The ground-state spin of Cr₆Cu₄ as a supertetrahedron

Sites 1, 2, 3, 4 are Cu²⁺ (s = 1/2); sites 5…10 are Cr³⁺ (s = 3/2). H = Σ J Sᵢ·Sⱼ over 24 bonds (model values, cm⁻¹):
J = 20 on 1–5, 1–6, 1–7, 2–5, 2–8, 2–9, 3–6, 3–8, 3–10, 4–7, 4–9, 4–10, 5–6, 5–7, 5–8, 5–9, 6–7, 6–8, 6–10, 7–9, 7–10, 8–9, 8–10, 9–10
Without diagonalizing, which total spin from 0 to 11 has the least energy E(S)? M is the total Sᶻ.

Bounds are rounded outwards (lower ones down, upper ones up). Differences and the percentage come from the printed bounds.

Lieb–Mattis fails on the loop 1–5–6–1, with its 3 antiferromagnetic bonds. A best collinear state turns 3, 4, 5, 7, 8 down and frustrates 1–6, 2–9, 3–8, 4–7, 5–7, 5–8, 6–10, 9–10, for an energy −720 + 2×240 = −240 and |M| = 0. Others tie with it at |M| = 1.

S(A) sums the spins on the sites A, and a ⊗ b → c gives the sizes of two spins and of their sum. In a coupled state Sᵢ acts as gᵢS(A) (projection theorem), with g = 1 at first. Joining A to B adds the energy K times the product S(A)·S(B), where K = Σ J gᵢgⱼ over the bonds between them:
  Align S(1,2) to 1: g = 1/2.
  Align S(3,4) to 1: g = 1/2.
  Align S(6,9) to 3: g = 1/2.
  Align S(7,8) to 3: g = 1/2.
  S(3,4) with S₁₀, 1 ⊗ 3/2 → 1/2: product (0.75 − 2 − 3.75)/2 = −2.5, K = 2×20×(1/2) = 20, energy −50; g scales by (2 − 2.5)/0.75 = −2/3 and 5/3.
  S(6,9) with S(7,8), 3 ⊗ 3 → 1: product (2 − 12 − 12)/2 = −11, K = 4×20×(1/2)×(1/2) = 20, energy −220; g scales by 1/2 and 1/2.
  S(3,4,10) with S(6,7,8,9), 1/2 ⊗ 1 → 1/2: product (0.75 − 0.75 − 2)/2 = −1, K = 4×20×(−1/3)×(1/4) + 4×20×(1/4)×(5/3) = 80/3, energy −80/3; g scales by (0.75 − 1)/0.75 = −1/3 and 4/3.
  S(1,2) with S(3,4,6…10), 1 ⊗ 1/2 → 3/2: product (3.75 − 2 − 0.75)/2 = 0.5, K = 4×20×(1/3)×(1/2) = 40/3, energy 20/3; g scales by (2 + 0.5)/3.75 = 2/3 and 1/3.
  S(1,2,3,4,6…10) with S₅, 3/2 ⊗ 3/2 → 0: product (0 − 3.75 − 3.75)/2 = −3.75, K = 2×20×(1/3) + 4×20×(1/9) = 200/9, energy −250/3.
So min E ≤ −50 − 220 − 80/3 + 20/3 − 250/3 = −1120/3, with S = 0. A matrix-product state certifies E(0) ≤ −384.06. Any sector with a lower bound above that is out.

Split H − 80M into solvable pieces, whose minima add up to a lower bound. M′ is a piece's own M:
  10 S(1,5,6,7)² − 40M′ is least at spin 1: 10×2 − 40×1 = −20; likewise S(2,5,8,9)², S(3,6,8,10)² and S(4,7,9,10)²
The pieces' fields total 40 on 1, 2, 3, 4; 2×40 = 80 on 5…10. The field missing on single spins costs at most 4×40×(1/2) = 80. Subtract the squares' s(s+1) terms, 480. The sum is −4×20 − 80 − 480 = −640, so at M = S, E(S) ≥ −640 + 80S. That reaches −384.06 at S ≈ 3.20, and excludes S ≥ 4.

A moment bound minimizes ⟨H⟩ requiring only ⟨O†O⟩ ≥ 0 for spin polynomials O of a given degree (at degree 3, scalars and vectors on connected sites), and that S² acts as S(S+1) in the moments used. Optimality adds two facts about a sector's lowest state: ⟨[H, Sᵢ·Sⱼ×Sₖ]⟩ = 0, and ⟨[O, [H, O]]⟩ ≥ 0 for O = Σ c Sᵢ·Sⱼ. Certified bounds on E(S) (costs are for S = 0), with a dash where one wasn't run:
S | multiplets | degree 1 (5 moments, <0.1 s) ≥ | degree 2 (57, <0.1 s) ≥ | + optimality (57, 0.2 s) ≥ | + degree 3 (416, 1 s) ≥ | trial ≤
0 | 458 | −480.01 | −393.51 | −392.49 | −387.31 | −384.06
1 | 1242 | −480.01 | −390.93 | −389.76 | −385.40 | −383.27
2 | 1690 | −474.86 | −371.49 | – | – | –
3 | 1738 | −450.01 | −329.24 | – | – | –
The spins not listed are already excluded.

Degree 1 removes none; degree 2 removes S = 2 and 3; optimality removes none; degree 3 removes none. E(0) is enclosed to 3.25 cm⁻¹ (0.85% of 384.06). The bounds don't decide between S = 0 and 1. The trial energy for S = 1 is 0.79 cm⁻¹ above that for 0, and E(1) is enclosed to 2.13.

Uncertified, symmetrized ⟨Sᵢ·Sⱼ⟩ at S = 0 in the last relaxation (trial state in brackets), for one bond of each symmetry class: −0.29 (−0.26) on 1–5, −1.33 (−1.34) on 5–6.